Raising a lower bound with T1 and T2 operators, a few at a time: 6 electrons in 5 orbitals of methyl isocyanate with its C1–H7 bond stretched to 1.70 Å

Methyl isocyanate (C₂H₃NO, SMILES CN=C=O, with its heavy atoms numbered from the left), with its C1–H7 bond stretched from 1.09 to 1.70 Å. Bond lengths in Å: N–C3 1.19; C1–H5 1.09. We keep 6 electrons in 5 localized RHF/cc-pVDZ orbitals, and freeze the other 24. Filled in the mean field: 1 = σ(C1–H5), 2 = σ(C1–H7), 3 = π(N–C3). Empty: 4 = σ*(C1–H7), 5 = σ*(C1–H5).

Let a_p and b_p remove an up and a down electron from orbital p, and E_pq = a_p†a_q + b_p†b_q. Then H = Σ h_pq E_pq + ½ Σ (pq|rs) (E_pq E_rs − δ_qr E_ps) is defined by these rounded integrals, with h_pq = h_qp and (pq|rs) = (qp|rs) = (rs|pq). Any others are set to zero. That can drop small repulsion integrals. With that and the rounding, this H is only a model of the active space. Energies are in millihartree.
h11 = −2642, h22 = −2169, h33 = −2140, h44 = −1906, h55 = −1738, h12 = −82, h13 = −22, h14 = −35, h15 = −203, h23 = 107, h24 = −295, h25 = −29, h34 = 21, h35 = −9, h45 = −26
(11|11) = 710, (11|22) = 353, (11|33) = 257, (11|44) = 386, (11|55) = 638, (22|22) = 517, (22|33) = 245, (22|44) = 507, (22|55) = 349, (33|33) = 594, (33|44) = 263, (33|55) = 258, (44|44) = 536, (44|55) = 383, (55|55) = 629
(12|12) = 16, (14|14) = 22, (15|15) = 152, (23|23) = 4, (24|24) = 159, (25|25) = 14, (34|34) = 14, (35|35) = 2, (45|45) = 20
(11|13) = 4, (11|14) = −2, (11|15) = 10, (11|23) = −18, (11|24) = 116, (11|25) = 27, (11|34) = −18, (11|35) = 8, (11|45) = 6, (22|12) = 25, (22|14) = 25, (22|15) = 67, (22|23) = −4, (22|24) = −7, (22|34) = −31, (22|35) = 4, (22|45) = 8, (33|12) = −3, (33|14) = −4, (33|15) = 34, (33|23) = −4, (33|24) = 45, (33|25) = −7, (33|34) = 54, (33|35) = −11, (33|45) = −12, (44|12) = 20, (44|13) = 3, (44|14) = 20, (44|15) = 87, (44|23) = −6, (44|24) = 8, (44|34) = −32, (44|35) = 5, (44|45) = 2, (55|12) = −3, (55|13) = 3, (55|14) = −3, (55|15) = −5, (55|23) = −18, (55|24) = 116, (55|25) = 21, (55|34) = −18, (55|35) = 8
(12|13) = −2, (12|14) = 18, (12|15) = 14, (12|24) = 6, (12|25) = 9, (12|45) = 13, (13|14) = −3, (13|15) = 2, (13|24) = 2, (13|25) = −2, (13|45) = −2, (14|15) = 8, (14|24) = 2, (14|25) = 12, (14|35) = −2, (14|45) = 17, (15|23) = −7, (15|24) = 43, (15|25) = −10, (15|34) = −6, (15|45) = −7, (23|24) = −20, (23|34) = 2, (23|45) = 2, (24|25) = 5, (24|34) = 3, (24|35) = 3, (24|45) = −6, (25|35) = −2, (25|45) = 15, (34|35) = −3, (35|45) = −2

E₀ is the lowest energy of this finite-basis H for 6 electrons with total spin 0. ⟨H⟩ is linear in the moments γ_pq = ⟨E_pq⟩ and Γ(pq|rs) = ⟨E_pq E_rs⟩ − δ_qr γ_ps, the spin-free one- and two-electron reduced density matrices (RDMs). As H is real, we can take the state to be real, with γ_pq = γ_qp and Γ(pq|rs) = Γ(rs|pq) = Γ(qp|sr). Minimizing ⟨H⟩ over all values of the moments that meet a chosen set of necessary conditions is a semidefinite program, and gives a lower bound (the variational 2-RDM method, or bootstrap).

Our operators are the excitations E_pq, the triplet excitations M_pq = √6 b_p†a_q, the singlet pairs S_pq = b_q a_p + b_p a_q, the triplet pairs T_pq = √6 a_q a_p, the hole pairs S† and T†, and c_p = √2 a_p and c†. The square roots only clear fractions. Averaging a state over all directions of its spin leaves γ and Γ unchanged, so we always do so, for trial states too. Then γ and Γ determine the averages of our operators' products, through ⟨a_p†a_q⟩ = γ_pq/2, ⟨a_p†b_r†b_s a_q⟩ = [2Γ(pq|rs) + Γ(ps|rq)]/6 and ⟨a_p†a_r†a_s a_q⟩ = [Γ(pq|rs) − Γ(ps|rq)]/6, and the same with a and b exchanged.

The N-representability conditions that we impose are:
- Sum rules, two for the number of electrons and one for the total spin: Σ γ_pp = 6, Σ_r Γ(pq|rr) = 5γ_pq and Σ_r Γ(pr|rq) = −γ_pq.
- The square O†O has ⟨O†O⟩ ≥ 0 for every real combination O of the operators in a chosen basis, so that their moment matrix ⟨A†B⟩ is positive semidefinite. It has a block for each type of operator, and the constant 1 counts as type E. Complete blocks give the P (S, T), Q (S†, T†) and G (E, M) conditions.

For a cubic operator O, the three-body terms cancel in the anticommutator {O†, O} = O†O + OO†, which we take as its square. So ⟨{O†, O}⟩ ≥ 0 is one more condition on the same moments (Erdahl). Cubic operators in the basis get blocks of their own, with entries ⟨{A†, B}⟩. The blocks Ec and Ma hold the products E_pq c_r (spin 1/2) and M_pq a_r (spin 3/2), and if complete they give the T2 condition. Sc and Ta hold S_pq c_r (spin 1/2) and T_pq a_r (spin 3/2), and give T1. Not all are independent, as S_pq c_r + S_qr c_p + S_rp c_q = 0.

This H is small enough to diagonalize, so we do that first. To make a trial state, we take the main kets of the exact lowest state, and optimize and round their amplitudes. This trial state, which we don't normalize, gives an upper bound. In its kets, pq creates the singlet pair a_p†b_q† + a_q†b_p†, and pp creates a_p†b_p†.
ψ = 1000|11 22 33⟩ − 214|11 33 44⟩ − 87|22 33 55⟩ + 20|33 44 55⟩ + 17|11 23 44⟩ + 15|12 33 45⟩ − 11|22 33 44⟩ − 10|11 33 45⟩ − 10|15 24 33⟩ − 9|12 33 55⟩ − 8|11 22 44⟩ + 8|11 24 33⟩ − 8|12 33 44⟩ − 6|11 33 55⟩ − 6|22 33 45⟩ + 5|11 22 34⟩ + 4|15 33 44⟩ + 3|11 25 33⟩ + 3|15 22 34⟩ + 3|25 33 44⟩ − 2|11 22 35⟩ − 2|11 24 35⟩ + 2|14 33 55⟩ − 2|15 22 33⟩ − 2|15 23 44⟩ + |11 22 45⟩ − |13 22 55⟩ − |23 44 55⟩
Its energy is U ≈ −8752.347, and its correlation energy, counted from its first ket, is 51. The orbitals hold 1.98, 1.91, 2.00, 0.09 and 0.02 electrons. By the gap we mean U minus the lower bound, and by a gain or loss a rise or fall of the lower bound. We also use E₀ to judge our progress and decide when to stop.

We start with every linear and quadratic operator in the basis. The bound is then −8753.603.

At each step we look for single operators or small groups that would rule out the current minimizer, and shortlist them, mainly by cheap estimates that use ψ. We try each candidate by solving again, and keep the one that raises the bound most per operator. Those that we show or work through are picked afterwards: the winner, and a sample that favours large gains and violations. Choices are made before rounding, and ties or very near ties are broken arbitrarily. Gains, losses and computed bounds follow from the rounded gaps, so a very small gain or loss shows as zero. Moments, matrix entries, weights and other diagnostics are each rounded from unrounded values, so they can disagree in the last digits, or show as zero when small. Numbers are computed in floating point unless they are called proved. Proved bounds are rounded outwards, and the windows between them come from the printed numbers, as do percentages. By the minimizer we mean the optimal moments, taken near their analytic centre if they aren't unique.

The dual solution is a certificate: it writes ⟨H⟩ as the bound plus nonnegative terms, such as weighted squares. A term's slack is its value in ψ, so the slacks add up to the gap and show where the bound, or ψ, falls short. In a tight certificate, an operator's square can therefore have a large weight only if the operator nearly annihilates ψ. A certificate's split into squares isn't unique, so squares that we quote in different places can come from different splits. If a square averages to −v at the minimizer, forcing it up to zero should raise the bound by about kv²/2, where k is its stiffness. A new operator often gains more than that, since it allows other squares too. One extra solve gives the stiffness of every square: 1/k = gᵀ(∇²Φ)⁻¹g, where g is the gradient of that average with respect to the independent moments, and Φ = −μ Σ log det is the interior-point solver's barrier, summed over the blocks and scalar inequalities, at the central path's point with μ = gap/200.

Step 1. The gap is 1.256. We try 22 candidates, and show 7.
Slack in each block or other part of the certificate, leaving out any that rounds to zero: E 0.61, M 0.31, S 0.08, S† 0.12, T† 0.14.
Terms with most slack, taking at most one from each block: the square of E55 + 0.98 E11 − 0.45 E12 − 1.56 + … with weight 157 has 0.35; the square of M15 + 0.75 M11 + 0.49 M55 − 0.45 M34 + … with weight 48 has 0.22.
(a) The minimizer has Γ(12|45) = −0.029 (−0.022 in ψ; coefficient 26 in ⟨H⟩, counting every term with this moment) and Γ(12|12) = 0.010 (0.006 in ψ; coefficient 16 in ⟨H⟩). For A = M11a5, B = M12a4 and C = M21a4,
⟨{A†, A}⟩ = 3γ11 − 3Γ(11|11) − Γ(11|55) − 2Γ(15|51) = 0.000
⟨{A†, B}⟩ = Γ(12|54) − Γ(14|52) = 0.0001, ⟨{B†, B}⟩ = 3γ11 − 2Γ(11|22) − 2Γ(11|44) − Γ(12|21) − Γ(14|41) + Γ(22|44) − Γ(24|42) = 0.001
⟨{A†, C}⟩ = −2Γ(12|45) − Γ(15|42) = 0.037, ⟨{B†, C}⟩ = −3Γ(12|12) = −0.029, ⟨{C†, C}⟩ = 3γ22 − 2Γ(11|22) + Γ(11|44) − Γ(12|21) − Γ(14|41) − 2Γ(22|44) − Γ(24|42) = 0.30
So O = A − 0.7B − 0.2C has ⟨{O†, O}⟩ = −0.011, against 0.0028 in ψ.
Adding M11a5, M12a4 and M21a4 would give the enlarged matrix the lowest eigenvalue −0.0066, whose eigenvector's square has stiffness 34000, which suggests a gain of 0.74. They gain 0.551, though none of them helps alone.
(b) The minimizer has Γ(12|45) = −0.029 (−0.022 in ψ; coefficient 26 in ⟨H⟩) and Γ(12|12) = 0.010 (0.006 in ψ; coefficient 16 in ⟨H⟩). For A = S12c5, B = S22c4 and C = S11c4,
⟨{A†, A}⟩ = 4 − 2γ11 − 2γ22 − 2γ55 + 2Γ(11|22) + Γ(11|55) + 2Γ(12|21) + Γ(22|55) = 0.005
⟨{A†, B}⟩ = 2Γ(12|54) = −0.0018, ⟨{B†, B}⟩ = 8 − 8γ22 − 4γ44 + 4Γ(22|22) + 4Γ(22|44) = 0.002
⟨{A†, C}⟩ = 2Γ(12|45) = −0.059, ⟨{B†, C}⟩ = 4Γ(12|12) = 0.039, ⟨{C†, C}⟩ = 8 − 8γ11 − 4γ44 + 4Γ(11|11) + 4Γ(11|44) = 0.40
So O = A − 0.7B + 0.2C has ⟨{O†, O}⟩ = −0.010, against 0.0034 in ψ.
Adding S11c4, S12c5 and S22c4 would give eigenvalue −0.0066 and stiffness 15000, so we expect 0.33. They gain 0.250, though none of them helps alone.
Gains from other candidates: E12c5, E21c5 and E45c5 → 0.146; M42a4 and M51a4 → 0.154; M42a5 and M51a5 → 0.105; S14c5 → 0.053; S25c4 → 0.009.
We keep M11a5, M12a4 and M21a4. The new certificate has M21a4 in the square of M11a5 − 0.93 M12a4 − 0.16 M21a4, with weight 71, and its cross terms with M21a4 supply 22 of the coefficient 86 of Γ(15|42) in ⟨H⟩.

Step 2. The gap is 0.705. We try 42 candidates, and show 10.
The off-diagonal moments that lower the minimizer's energy most, relative to ψ, are Γ(15|24) = −0.074 (−0.067 in ψ; coefficient 86 in ⟨H⟩), Γ(15|44) = −0.0063 (−0.0037 in ψ; coefficient 174 in ⟨H⟩), γ24 = 0.0122 (0.0116 in ψ; coefficient −590 in ⟨H⟩) and Γ(14|25) = −0.025 (−0.010 in ψ; coefficient 24 in ⟨H⟩).
The minimizer has Γ(55|55) = 0.0167 (0.0155 in ψ) and Γ(44|55) = 0.0068 (0.0038 in ψ). For A = M54a5, B = M11a5, C = M12a4 and D = M21a4,
⟨{A†, A}⟩ = 3γ55 − Γ(44|55) − 2Γ(45|54) − 3Γ(55|55) = 0.00012
⟨{A†, B}⟩ = −Γ(11|45) − 2Γ(14|51) = −0.00033, ⟨{B†, B}⟩ = 3γ11 − 3Γ(11|11) − Γ(11|55) − 2Γ(15|51) = 0.0047
⟨{A†, C}⟩ = Γ(12|55) + 2Γ(15|52) = 0.00033, ⟨{B†, C}⟩ = Γ(12|54) − Γ(14|52) = −0.00094, ⟨{C†, C}⟩ = 3γ11 − 2Γ(11|22) − 2Γ(11|44) − Γ(12|21) − Γ(14|41) + Γ(22|44) − Γ(24|42) = 0.0010
⟨{A†, D}⟩ = Γ(12|55) + 2Γ(15|52) = 0.0003, ⟨{B†, D}⟩ = −2Γ(12|45) − Γ(15|42) = 0.0358, ⟨{C†, D}⟩ = −3Γ(12|12) = −0.0122, ⟨{D†, D}⟩ = 3γ22 − 2Γ(11|22) + Γ(11|44) − Γ(12|21) − Γ(14|41) − 2Γ(22|44) − Γ(24|42) = 0.302
So O = A + 0.8B − 0.8C − 0.13D has ⟨{O†, O}⟩ = −0.0010, against 0.0016 in ψ.
Adding M54a5 would give eigenvalue −0.00044 and stiffness 48000, so we expect 0.005. It gains 0.009.
Other candidates:
add | lowest eigenvector of the enlarged matrix | eigenvalue −v | eigenvector's square in ψ | k | kv²/2 | gain
M11a2 | 0.8 M12a4 − 0.6 M11a2 + 0.04 M21a4 + … | −0.0011 | 0.0010 | 8600 | 0.005 | 0.005
M21a5 | 0.7 M11a5 + 0.5 M21a5 − 0.5 M12a4 − 0.1 M21a4 | −0.00060 | 0.00051 | 37000 | 0.007 | 0.014
M22a5 | 0.7 M11a5 − 0.7 M12a4 + 0.2 M22a5 − 0.07 M21a4 | −0.00018 | 0.00037 | 90000 | 0.001 | 0.004
M24a5, M42a5, M51a5 | 0.9 M51a5 + 0.2 M11a5 − 0.2 M42a5 + 0.1 M12a4 + … | −0.0030 | 0.0016 | 8000 | 0.036 | 0.057
M41a2 | 0.8 M11a5 − 0.5 M12a4 − 0.2 M21a4 + 0.03 M41a2 | −0.00070 | 0.00073 | 71000 | 0.017 | 0.035
M41a5 | 0.8 M11a5 + 0.5 M41a5 − 0.3 M12a4 − 0.1 M21a4 | −0.00090 | 0.0012 | 14000 | 0.006 | 0.014
M42a5, M51a5 | M51a5 + 0.3 M11a5 − 0.1 M42a5 + 0.04 M12a4 + … | −0.0024 | 0.0017 | 9900 | 0.029 | 0.048
M51a4 | 0.7 M11a5 − 0.7 M12a4 − 0.1 M21a4 + 0.021 M51a4 | −0.00014 | 0.00060 | 690000 | 0.007 | 0.011
S25c4, S44c1 | S25c4 − 0.03 S44c1 | −0.0014 | 0.00080 | 20000 | 0.020 | 0.014
We keep M41a2, which takes two electrons from σ(C1–H5) and σ(C1–H7) and puts one into σ*(C1–H7).

Step 3. The gap is 0.670. We try 45 candidates, and show 7.
Terms with most slack: the square of E24 + 0.74 E55 + 0.73 E11 − 1.22 + … with weight 181 has 0.16; the square of T24† + 0.67 T15† + 0.17 T14† + 0.09 T25† + … with weight 108 has 0.08.
The minimizer has γ44 = 0.0927 (0.0915 in ψ) and γ55 = 0.0185 (0.0177 in ψ). For A = S25c4,
⟨{A†, A}⟩ = 4 − 2γ22 − 2γ44 − 2γ55 + Γ(22|44) + 2Γ(22|55) + 2Γ(25|52) + Γ(44|55) = −0.0009
So O = A has ⟨{O†, O}⟩ = −0.00090, against 0.00068 in ψ.
Adding S25c4 would give eigenvalue −0.00094 and stiffness 18000, so we expect 0.008. It gains 0.007.
Other candidates:
add | eigenvector | −v | in ψ | k | kv²/2 | gain
M11a2 | 0.8 M12a4 − 0.6 M11a2 + 0.04 M21a4 − 0.03 M11a5 + … | −0.0010 | 0.00094 | 11000 | 0.006 | 0.006
M11a4, M12a5 | 0.7 M11a4 + 0.5 M11a5 + 0.4 M12a4 − 0.3 M21a4 + … | −0.0020 | 0.0010 | 11000 | 0.022 | 0.044
M41a5 | 0.8 M11a5 + 0.5 M41a5 − 0.3 M12a4 − 0.1 M21a4 + … | −0.00061 | 0.0011 | 15000 | 0.003 | 0.008
M42a5, M51a5 | 0.9 M51a5 + 0.3 M11a5 − 0.1 M42a5 − 0.07 M21a4 + … | −0.0019 | 0.0016 | 13000 | 0.023 | 0.038
M44a5 | 0.7 M12a4 + 0.7 M44a5 − 0.1 M11a5 − 0.05 M21a4 + … | −0.0010 | 0.00089 | 11000 | 0.006 | 0.007
M51a2 | 0.9 M11a5 − 0.2 M21a4 + 0.2 M12a4 + 0.015 M51a2 + … | −0.0010 | 0.0014 | 34000 | 0.017 | 0.032
We keep M51a2, which takes two electrons from σ(C1–H5) and σ(C1–H7) and puts one into σ*(C1–H5).

Step 4. The gap is 0.638. We try 47 candidates, and show 11.
(a) The minimizer has Γ(11|44) = 0.1793 (0.1786 in ψ). For A = M12a4, B = M11a5, C = M12a5 and D = M51a2,
⟨{A†, A}⟩ = 3γ11 − 2Γ(11|22) − 2Γ(11|44) − Γ(12|21) − Γ(14|41) + Γ(22|44) − Γ(24|42) = 0.00091
⟨{A†, B}⟩ = Γ(12|54) − Γ(14|52) = −0.00089, ⟨{B†, B}⟩ = 3γ11 − 3Γ(11|11) − Γ(11|55) − 2Γ(15|51) = 0.0051
⟨{A†, C}⟩ = −2Γ(11|45) − Γ(14|51) + Γ(22|45) − Γ(24|52) = −0.0093, ⟨{B†, C}⟩ = −3Γ(11|12) + Γ(12|55) − Γ(15|52) = −0.007, ⟨{C†, C}⟩ = 3γ11 − 2Γ(11|22) − 2Γ(11|55) − Γ(12|21) − Γ(15|51) + Γ(22|55) − Γ(25|52) = 0.31
⟨{A†, D}⟩ = 3Γ(14|15) = −0.039, ⟨{B†, D}⟩ = −3Γ(15|25) = −0.056, ⟨{C†, D}⟩ = 3Γ(15|15) = −0.52, ⟨{D†, D}⟩ = 3γ55 + Γ(11|22) − 2Γ(11|55) − Γ(12|21) − Γ(15|51) − 2Γ(22|55) − Γ(25|52) = 5.68
So O = A + 0.4B + 0.07C + 0.02D has ⟨{O†, O}⟩ = −0.00080, against 0.00043 in ψ.
Adding M12a5 would give eigenvalue −0.0015 and stiffness 39000, so we expect 0.044. It gains 0.043.
(b) The minimizer has Γ(11|44) = 0.1793 (0.1786 in ψ). For A = M12a4, B = M11a2 and C = M21a4,
⟨{A†, A}⟩ = 3γ11 − 2Γ(11|22) − 2Γ(11|44) − Γ(12|21) − Γ(14|41) + Γ(22|44) − Γ(24|42) = 0.0009
⟨{A†, B}⟩ = 3Γ(11|14) + Γ(12|24) − Γ(14|22) = 0.0017, ⟨{B†, B}⟩ = 3γ11 − 3Γ(11|11) − Γ(11|22) − 2Γ(12|21) = 0.0019
⟨{A†, C}⟩ = −3Γ(12|12) = −0.014, ⟨{B†, C}⟩ = −3Γ(12|42) = 0.003, ⟨{C†, C}⟩ = 3γ22 − 2Γ(11|22) + Γ(11|44) − Γ(12|21) − Γ(14|41) − 2Γ(22|44) − Γ(24|42) = 0.31
So O = A − 0.7B + 0.05C has ⟨{O†, O}⟩ = −0.0014, against 0.0014 in ψ.
Adding M11a2 would give eigenvalue −0.0012 and stiffness 14000, so we expect 0.010. It gains 0.012.
Gains from other candidates: M11a4 → 0.015; M21a5 → 0.009; M22a4 and M22a5 → 0.031; M41a3 → 0.017; M42a4 → 0.012; M51a4 → 0.011; M52a5 → 0.002; M54a5 → 0.020; S25c4 → 0.007.
We keep M12a5, which takes two electrons from σ(C1–H7) and σ*(C1–H5) and puts one into σ(C1–H5).

Step 5. The gap is 0.595. We try 50 candidates, and show 6.
Slack by part: E 0.31, M 0.06, S 0.03, S† 0.08, T† 0.08, Ma 0.04.
Gains from some candidates: M22a4 → 0.000; M22a5 → 0.010; M33a5 → 0.006; M41a3 → 0.025; M44a5 → 0.010; S11c5 and S14c5 → 0.006.
A larger group can help where its members can't. So when progress is slow, we may also add many of a block's operators at once, and repeatedly drop those that the certificate needs least. Of the groups along the way that are small enough for one step (never over 14) and keep over 15% of the gain that the pruning starts with, we take the one that gains most per operator. Blocks that are hardly violated or lack fewer than four operators are left out. A dash means that the operators added gain too little to be worth pruning, or that pruning left no such group. In block Ec the pruning starts from only 64 of the missing operators.
block | lowest eigenvalue if complete | missing operators | gain from all | group left by pruning | its gain | per operator
Ec | −0.0057 | 125 | 0.562 | – | – | –
Ma | −0.0065 | 44 | 0.495 | M14a5, M21a2, M21a3, M21a5, M24a5, M34a5, M41a3, M41a5, M42a5, M51a4, M51a5 | 0.338 | 0.031
Sc | −0.0070 | 50 | 0.474 | S11c4, S11c5, S12c5, S22c1, S22c3, S22c4, S22c5, S24c1, S25c1, S33c4, S34c1, S44c2, S44c5, S55c4 | 0.201 | 0.014
We keep M14a5, M21a2, M21a3, M21a5, M24a5, M34a5, M41a3, M41a5, M42a5, M51a4 and M51a5.

Step 6. The gap is 0.257. We try 38 candidates, and show 6.
Slack by part: E 0.113, M 0.029, S 0.024, S† 0.046, T† 0.010, Ma 0.035.
Terms with most slack: the square of E15 + 0.23 E24 + 0.1 E51 − 0.19 + … with weight 446 has 0.06; the square of S55 − 0.52 S45 + 0.22 S44 + 0.14 S24 + … with weight 48 has 0.023.
The minimizer has γ55 = 0.0182 (0.0177 in ψ). For A = S55c1 and B = S24c5,
⟨{A†, A}⟩ = 8 − 4γ11 − 8γ55 + 4Γ(11|55) + 4Γ(55|55) = 0.00242
⟨{A†, B}⟩ = −2Γ(12|54) − 2Γ(14|52) = 0.00383, ⟨{B†, B}⟩ = 4 − 2γ22 − 2γ44 − 2γ55 + 2Γ(22|44) + Γ(22|55) + 2Γ(24|42) + Γ(44|55) = 0.00549
So O = A − 0.7B has ⟨{O†, O}⟩ = −0.00025, against 0.0026 in ψ.
Adding S24c5 and S55c1 would give eigenvalue −0.00017 and stiffness 12000, so we expect less than 0.001. They gain 0.000.
Other candidates:
add | eigenvector | −v | in ψ | k | kv²/2 | gain
M11a4 | 0.7 M11a4 − 0.6 M21a5 + 0.2 M21a2 − 0.2 M41a5 + … | −0.0017 | 0.00018 | 17000 | 0.025 | 0.025
M22a3 | 0.9 M21a2 + 0.3 M21a5 + 0.3 M51a5 − 0.2 M22a3 + … | −0.00014 | 0.00020 | 360000 | 0.004 | 0.010
M31a5 | 0.7 M41a5 − 0.6 M21a2 − 0.2 M31a5 + 0.2 M11a5 + … | −0.00012 | 0.00017 | 66000 | <0.001 | 0.002
M41a4 | 0.8 M41a4 + 0.3 M42a5 − 0.3 M51a5 − 0.3 M21a2 + … | −0.00094 | 0.00012 | 31000 | 0.014 | 0.024
M44a5 | 0.7 M44a5 + 0.6 M12a4 − 0.2 M21a5 − 0.2 M41a5 + … | −0.0017 | 0.00009 | 20000 | 0.029 | 0.039
We keep M44a5, which takes two electrons from σ*(C1–H7) and σ*(C1–H5) and puts one into σ*(C1–H7). The new certificate has M44a5 in the square of M44a5 + 0.44 M11a5 − 0.38 M21a2 − 0.19 M21a4 + …, with weight 70.

Step 7. The gap is 0.218. We try 38 candidates, and show 9.
add | eigenvector | −v | in ψ | k | kv²/2 | gain
M11a4, M42a4 | 0.7 M11a4 + 0.6 M42a4 − 0.3 M41a5 − 0.1 M51a5 + … | −0.00072 | 0.00024 | 18000 | 0.005 | 0.009
M13a5 | 0.7 M21a5 + 0.5 M51a5 + 0.5 M11a5 − 0.06 M13a5 + … | −0.00017 | 0.00013 | 640000 | 0.009 | 0.012
M23a4 | M44a5 + 0.3 M12a4 − 0.1 M21a4 − 0.019 M23a4 + … | −0.000093 | 0.00011 | 1200000 | 0.005 | 0.007
M31a3 | 0.7 M51a5 + 0.5 M41a5 + 0.5 M31a3 − 0.2 M42a5 + … | −0.00016 | 0.000050 | 440000 | 0.006 | 0.018
M41a4 | 0.8 M41a4 − 0.4 M51a5 + 0.3 M42a5 − 0.3 M41a5 + … | −0.00037 | 0.00012 | 110000 | 0.008 | 0.018
M51a3 | 0.7 M21a5 + 0.5 M51a5 + 0.5 M11a5 + 0.005 M51a3 + … | −0.00018 | 0.00013 | 620000 | 0.010 | 0.013
M52a5, M54a5 | 0.6 M52a5 − 0.6 M54a5 + 0.3 M44a5 + 0.2 M21a5 + … | −0.00070 | 0.00024 | 18000 | 0.004 | 0.011
M53a5 | 0.8 M51a5 + 0.5 M41a5 − 0.2 M42a5 + 0.1 M53a5 + … | −0.00011 | 0.00013 | 540000 | 0.003 | 0.008
M54a5 | 0.6 M41a5 − 0.6 M54a5 + 0.5 M44a5 − 0.1 M21a2 + … | −0.00025 | 0.00012 | 44000 | 0.001 | 0.007
We keep M31a3, which takes two electrons from σ(C1–H5) and π(N–C3) and puts one into π(N–C3). The new certificate has M31a3 in the square of M21a2 + 0.96 M51a5 + 0.71 M31a3 + 0.45 M41a5 + …, with weight 95.

Step 8. The gap is 0.200. We try 36 candidates, and show 6.
add | eigenvector | −v | in ψ | k | kv²/2 | gain
M11a2, M11a4 | 0.7 M11a4 + 0.6 M11a2 − 0.4 M41a5 + 0.2 M21a5 + … | −0.00085 | 0.00021 | 16000 | 0.006 | 0.009
M11a3 | 0.8 M51a5 − 0.4 M31a3 + 0.3 M21a2 + 0.2 M11a3 + … | −0.00011 | 0.00019 | 320000 | 0.002 | 0.007
M11a4 | 0.7 M11a4 − 0.7 M41a5 + 0.2 M21a2 − 0.1 M51a5 + … | −0.00041 | 0.00015 | 31000 | 0.003 | 0.004
M13a5 | 0.6 M21a5 + 0.5 M51a5 + 0.5 M11a5 − 0.05 M13a5 + … | −0.00011 | 0.000094 | 680000 | 0.004 | 0.006
M23a5 | 0.7 M11a5 + 0.5 M21a5 − 0.3 M44a5 + 0.2 M23a5 + … | −0.00010 | 0.00014 | 420000 | 0.002 | 0.004
M42a3 | 0.9 M44a5 + 0.3 M12a4 − 0.2 M21a2 + 0.003 M42a3 + … | −0.000042 | 0.00010 | 1200000 | 0.001 | 0.002
We keep M11a3, which takes two electrons from σ(C1–H5) and π(N–C3) and puts one into σ(C1–H5).

Step 9. The gap is 0.193. We try 35 candidates, and show 9.
Slack by part: E 0.074, M 0.018, S 0.015, S† 0.052, T† 0.005, Ma 0.029.
Terms with most slack: the square of E15 + 0.17 E24 + 0.09 E51 − 0.25 + … with weight 468 has 0.057; the square of S12† + 0.81 S22† + 0.51 S23† − 0.29 S33† + … with weight 48 has 0.025; the square of M21a2 + 0.99 M51a5 + 0.53 M31a3 + 0.37 M11a5 + … with weight 99 has 0.012.
add | eigenvector | −v | in ψ | k | kv²/2 | gain
M11a2, M11a4 | 0.7 M11a4 + 0.6 M11a2 − 0.4 M41a5 + 0.2 M21a5 + … | −0.00080 | 0.00021 | 16000 | 0.005 | 0.009
M11a4, M42a4 | 0.7 M11a4 + 0.6 M42a4 − 0.3 M41a5 − 0.1 M21a4 + … | −0.00074 | 0.00024 | 17000 | 0.005 | 0.007
M13a5 | 0.6 M21a5 + 0.5 M51a5 + 0.5 M11a5 − 0.05 M13a5 + … | −0.00011 | 0.000091 | 650000 | 0.004 | 0.006
M23a4 | 0.9 M44a5 + 0.3 M12a4 − 0.3 M21a2 − 0.011 M23a4 + … | −0.000028 | 0.000091 | 1500000 | 0.001 | 0.002
M31a5 | 0.6 M41a5 + 0.6 M44a5 − 0.3 M21a2 − 0.1 M31a5 + … | −0.000046 | 0.000054 | 360000 | <0.001 | 0.001
M32a5 | 0.9 M21a2 − 0.4 M51a5 + 0.2 M21a5 − 0.012 M32a5 + … | −0.000026 | 0.000087 | 990000 | <0.001 | 0.001
M42a3 | 0.9 M44a5 + 0.3 M12a4 − 0.3 M21a2 + 0.002 M42a3 + … | −0.000028 | 0.000092 | 1700000 | 0.001 | 0.002
M43a4 | 0.7 M44a5 − 0.5 M21a5 + 0.4 M12a4 − 0.06 M43a4 + … | −0.000015 | 0.00010 | 630000 | <0.001 | 0.001
M51a3 | 0.6 M21a5 + 0.5 M51a5 + 0.5 M11a5 + 0.005 M51a3 + … | −0.00011 | 0.000094 | 640000 | 0.004 | 0.007
We keep M51a3, which takes two electrons from σ(C1–H5) and π(N–C3) and puts one into σ*(C1–H5).

Step 10. The gap is 0.186. We try 42 candidates, and show 7.
Gains from some candidates: M11a2 → 0.005; M11a2 and M11a4 → 0.009; M11a2, M11a4 and M42a4 → 0.012; M11a4 and M42a4 → 0.006; M32a4 → 0.000; M52a5 → 0.004; M52a5 and M54a5 → 0.009.
We again add many operators at once and prune them. In block Ec the pruning starts from only 64 of the missing operators.
block | lowest eigenvalue if complete | missing operators | gain from all | group left by pruning | its gain | per operator
Ec | −0.0017 | 125 | 0.153 | – | – | –
Ma | −0.0016 | 29 | 0.086 | M11a4, M13a5, M22a5, M31a2, M31a5, M32a4, M32a5, M42a3, M52a3, M54a5 | 0.058 | 0.0058
Sc | −0.0016 | 50 | 0.067 | – | – | –
We keep M11a4, M13a5, M22a5, M31a2, M31a5, M32a4, M32a5, M42a3, M52a3 and M54a5.

Step 11. The gap is 0.128. We try 19 candidates, and show 8.
Terms with most slack: the square of E15 + 0.3 E24 − 0.17 E34 − 0.22 + … with weight 259 has 0.039; the square of M22a5 + 0.99 M11a4 + 0.54 M54a5 − 0.3 M13a5 + … with weight 61 has 0.017; the square of S22† − 0.34 S33† + 0.29 S12† + 0.21 S44† + … with weight 125 has 0.014.
add | eigenvector | −v | in ψ | k | kv²/2 | gain
M23a4 | 0.5 M21a5 + 0.5 M23a4 + 0.4 M22a5 + 0.3 M11a4 + … | −0.00010 | 0.00014 | 180000 | 0.001 | 0.004
M11a2 | 0.7 M11a2 − 0.4 M11a5 + 0.4 M22a5 + 0.3 M11a4 + … | −0.00043 | 0.00014 | 15000 | 0.001 | 0.004
M12a3 | 0.6 M13a5 − 0.4 M12a4 + 0.4 M22a5 + 0.03 M12a3 + … | −0.000032 | 0.000083 | 1300000 | 0.001 | 0.002
M23a5 | 0.5 M11a5 + 0.5 M22a5 − 0.4 M21a2 + 0.2 M23a5 + … | −0.000033 | 0.000065 | 2300000 | 0.001 | 0.003
M33a4 | 0.7 M11a4 + 0.5 M33a4 + 0.4 M22a5 + 0.2 M41a5 + … | −0.000033 | 0.000078 | 1700000 | 0.001 | 0.003
M52a4 | 0.5 M44a5 − 0.5 M11a4 − 0.4 M22a5 + 0.3 M52a4 + … | −0.00022 | 0.00023 | 46000 | 0.001 | 0.003
M52a5 | 0.6 M52a5 − 0.5 M11a5 − 0.3 M54a5 + 0.3 M22a5 + … | −0.00036 | 0.00015 | 20000 | 0.001 | 0.004
M53a4 | 0.6 M13a5 + 0.4 M12a4 − 0.3 M11a4 + 0.013 M53a4 + … | −0.000030 | 0.000072 | 1900000 | 0.001 | 0.002
We keep M23a4, which takes two electrons from π(N–C3) and σ*(C1–H7) and puts one into σ(C1–H7). To see why M23a4 and M42a3 go together, note that M23a4|11 33 44⟩ = M42a3|11 22 33⟩. These kets have amplitudes −214 and 1000 in ψ, so they cancel in M23a4 + 0.21 M42a3. Its square averages to 0.0027 in ψ, against 0.26 for M23a4 alone. The new certificate has M23a4 in the square of M22a5 + 0.96 M44a5 + 0.87 M11a5 + 0.6 M11a4 + 0.34 M23a4 + …, with weight 38, and its cross terms with M23a4 supply −15 of the coefficient −36 of Γ(11|23) in ⟨H⟩.

In tables, O combines the new operators, and perhaps some already in the basis, so that its square has a negative average at the minimizer.

Steps 12 to 17, showing only what we keep:
step | gap | add | O | ⟨{O†, O}⟩ | in ψ | gain
12 | 0.124 | M52a5 | (no short one found with round coefficients and a sizeable violation) | – | – | 0.004
13 | 0.120 | M31a4 | (no short one found with round coefficients and a sizeable violation) | – | – | 0.003
14 | 0.117 | M23a5 | (no short one found with round coefficients and a sizeable violation) | – | – | 0.003
15 | 0.114 | M22a4 | (no short one found with round coefficients and a sizeable violation) | – | – | 0.002
16 | 0.112 | M52a4 | (no short one found with round coefficients and a sizeable violation) | – | – | 0.002
17 | 0.110 | M13a4, M22a3, M42a4 | (no short one found with round coefficients and a sizeable violation) | – | – | 0.006

With 40 operators added, the bound is −8752.451 and the gap is 0.104. We stop here, because little is left to gain in this way.

To judge what completing one block would gain, we can add up kv²/2 over the negative eigenvectors that it would have at the last minimizer:
block | lowest eigenvalue | Σ kv²/2 | gain
Ec | −0.0013 | 0.078 | 0.071
Ma | −0.000055 | 0.002 | 0.004
Sc | −0.00016 | 0.004 | 0.006
Ta | 0 | 0 | 0.000
Completing every cubic block would leave a gap of 0.032.

To see which of the first 16 choices still matter, we take each out of the final basis in turn:
operators | gain when added | loss if removed now
M11a5, M12a4, M21a4 | 0.551 | 0.017
M41a2 | 0.035 | 0.004
M51a2 | 0.032 | 0.020
M12a5 | 0.043 | 0.018
M14a5, M21a2, M21a3, M21a5, M24a5, M34a5, M41a3, M41a5, M42a5, M51a4, M51a5 | 0.338 | 0.199
M44a5 | 0.039 | 0.003
M31a3 | 0.018 | 0.002
M11a3 | 0.007 | 0.002
M51a3 | 0.007 | 0.010
M11a4, M13a5, M22a5, M31a2, M31a5, M32a4, M32a5, M42a3, M52a3, M54a5 | 0.058 | 0.055
M23a4 | 0.004 | 0.002
M52a5 | 0.004 | 0.002
M31a4 | 0.003 | 0.005
M23a5 | 0.003 | 0.002
M22a4 | 0.002 | 0.004
M52a4 | 0.002 | 0.002

The sum-of-squares certificate for the conditions that we chose, rounded to rational numbers and verified in exact arithmetic, proves E₀ ≥ −8752.452. These are some of its main squares:
weight | operator | slack
149 | S22† + 0.25 S12† + 0.21 S44† + 0.11 S23† + … | 0.012
173 | M11a5 + 0.65 M22a5 + 0.28 M44a5 + 0.28 M12a4 + … | 0.006
68 | M54a5 + 0.69 M22a5 − 0.45 M22a4 + 0.42 M11a4 + … | 0.011
61 | M41a5 + 0.5 M13a5 − 0.43 M21a5 − 0.4 M21a2 + … | 0.004
33 | M12a4 + 0.5 M51a5 − 0.41 M42a4 + 0.39 M22a4 + … | 0.003
23 | M22a4 − 0.67 M21a5 + 0.58 M42a4 + 0.46 M13a5 + … | 0.004
Note that S22†|11 33 44⟩ = S44†|11 22 33⟩. These kets have amplitudes −214 and 1000 in ψ, so they cancel in S22† + 0.21 S44†. Its square averages to 0.0011 in ψ, against 0.18 for S22† alone.
Since M12a4 puts an electron into the nearly full σ(C1–H5), and its adjoint puts an electron into the nearly full σ(C1–H7), both nearly annihilate ψ, and its square averages to only 0.0018 there.
Since M21a5 takes an electron from the nearly empty σ*(C1–H5), and its adjoint puts an electron into the nearly full σ(C1–H5), both nearly annihilate ψ, and its square averages to only 0.0017 there.

With the trial state, we have proved −8752.452 ≤ E₀ ≤ −8752.346, a window of 0.106, or 0.21% of ψ's correlation energy. Our earlier diagonalization gave E₀ ≈ −8752.378, so the lower bound is off by 0.074 and the upper by 0.032.